Rabi model with a Kerr term: lowest level of a sector

A doublet (σz = ±1, σ₊ = σ₋† = |↑⟩⟨↓|) couples to an untruncated oscillator a. In units of a's quantum,
H = a†a + 0.1σz + 0.25a†²a² + 1.5(a + a†)(σ₊ + σ₋).
Enclose the lowest energy E among the states that H connects to |0,↑⟩ (no quanta).

Bounds are rounded outwards (lower ones down, upper ones up). Gaps, misses and percentage errors come from the printed numbers.

aσ₋ annihilates |0,↑⟩, and a†σ₋ and a†σ₊ alternately generate |0,↑⟩, |1,↓⟩, |2,↑⟩, |3,↓⟩, |4,↑⟩, …. In this chain d(n) = ⟨n|H|n⟩ and β(n) = ⟨n−1|H|n⟩², counting sites from 0.
|2j,↑⟩: d(2j) = 2j + 0.1 + 0.25(2j)(2j−1) = j² + 1.5j + 0.1, β(2j) = 2.25(2j).
|2j+1,↓⟩: d(2j+1) = (2j+1) − 0.1 + 0.25(2j+1)(2j) = j² + 2.5j + 0.9, β(2j+1) = 2.25(2j+1).
Thus d = 0.1, 0.9, 2.6, 4.4, 7.1, 9.9, 13.6, 17.4, … and β = 0, 2.25, 4.5, 6.75, 9, 11.25, 13.5, 15.75, ….

For any weight q > 0, a link can lower the energy by at most qψ(n)² + (β/q)ψ(n−1)², by a completed square. So H ≥ diag R, with R(n) = d(n) − q(n) − β(n+1)/q(n+1) and q(0) = 0. The weights q(2j) = 1.5(2j) and q(2j+1) = 1.5(2j+1) give
R(2j) = j² + 1.5j + 0.1 − 1.5(2j) − 1.5 = j² − 1.5j − 1.4,
R(2j+1) = j² + 2.5j + 0.9 − 1.5(2j+1) − 1.5 = j² − 0.5j − 2.1.
So R = −1.4, −2.1, −1.9, −1.6, −0.4, … and E ≥ R(1) = −2.1.

Now keep sites 0 to 6 exact. Beyond site 6, R(n) ≥ R(7) = 5.4 ≥ x = −1.78, so there the pivots of H − x, eliminated inwards by p(n) = d(n) − x − β(n+1)/p(n+1), are at least q(n). From q(7) = 10.5, rounding down:
p(6): 15.38 − 15.75/10.5 → 13.88
p(5): 11.68 − 13.5/13.88 → 10.707
p(4): 8.88 − 11.25/10.707 → 7.829
p(3): 6.18 − 9/7.829 → 5.03
p(2): 4.38 − 6.75/5.03 → 3.038
p(1): 2.68 − 4.5/3.038 → 1.198
p(0): 1.88 − 2.25/1.198 → 0.001
All are positive, so E ≥ −1.78. The state ψ = (40, −50, 35, −18, 7, −2, 1) has Σψ² = 5703 and Σdψ² = 160 + 2250 + 3185 + 1425.6 + 347.9 + 39.6 + 13.6 = 7421.7, and the links subtract 2(2000√2.25 + 1750√4.5 + 630√6.75 + 126√9 + 14√11.25 + 2√13.5) ≥ 17562.8, so ⟨H⟩ ≤ (7421.7 − 17562.8)/5703 ≤ −1.778.

The coupling lowers the level by S = d(0) − E ≈ 1.88. Each row is a separate certificate, whose pivots keep more digits than the worked ones.
last site kept | lower (pivots) | upper (chain cut there) | gap/S | time
1 | −1.90 (tail) | −1.05 | 0.45 | 3 ms
2 | −1.82 | −1.54 | 0.15 | 3 ms
4 | −1.784 | −1.771 | 0.0069 | 4 ms
5 | −1.7796 | −1.7783 | 6.9e-4 | 3 ms
7 | −1.7790697 | −1.7790660 | 2.0e-6 | 3 ms
9 | −1.7790678612 | −1.7790678579 | 1.8e-9 | 4 ms
(tail): set by the least R further out.

The bound −2.1 misses by 17% of S, of which 89% is ⟨R⟩ − R(1) and 11% the dropped squares. Uncertified, ⟨a†a⟩ ≈ 1.08 and ⟨σz⟩ ≈ 0.005.

Second-order perturbation theory about site 0 gives 0.1 − 2.25/0.8 ≈ −2.713, which is too low by 50% of S. Fourth order adds (2.25/0.8²)(2.25/0.8 − 4.5/2.5) ≈ 3.560, and the sum, 0.847, is too high by 140% of S. Without the even links (rotating-wave approximation) the lowest level is in the pair |0,↑⟩, |1,↓⟩, at 0.5 − √(0.4² + 2.25) ≈ −1.0524, which is too high by 39% of S.

With the couplings scaled by λ, new round weights, and the miss and S taken from each row's upper bound:
λ | bound from the least R | E | its miss/S
0.25 | −0.0875 | [−0.0645, −0.0644] | 14%
0.5 | −0.5250 | [−0.4818, −0.4817] | 7.4%
1.5 | −3.975 | [−3.516, −3.515] | 13%
2 | −6.100 | [−5.588, −5.587] | 9.0%
3 | −11.200 | [−10.499, −10.498] | 6.6%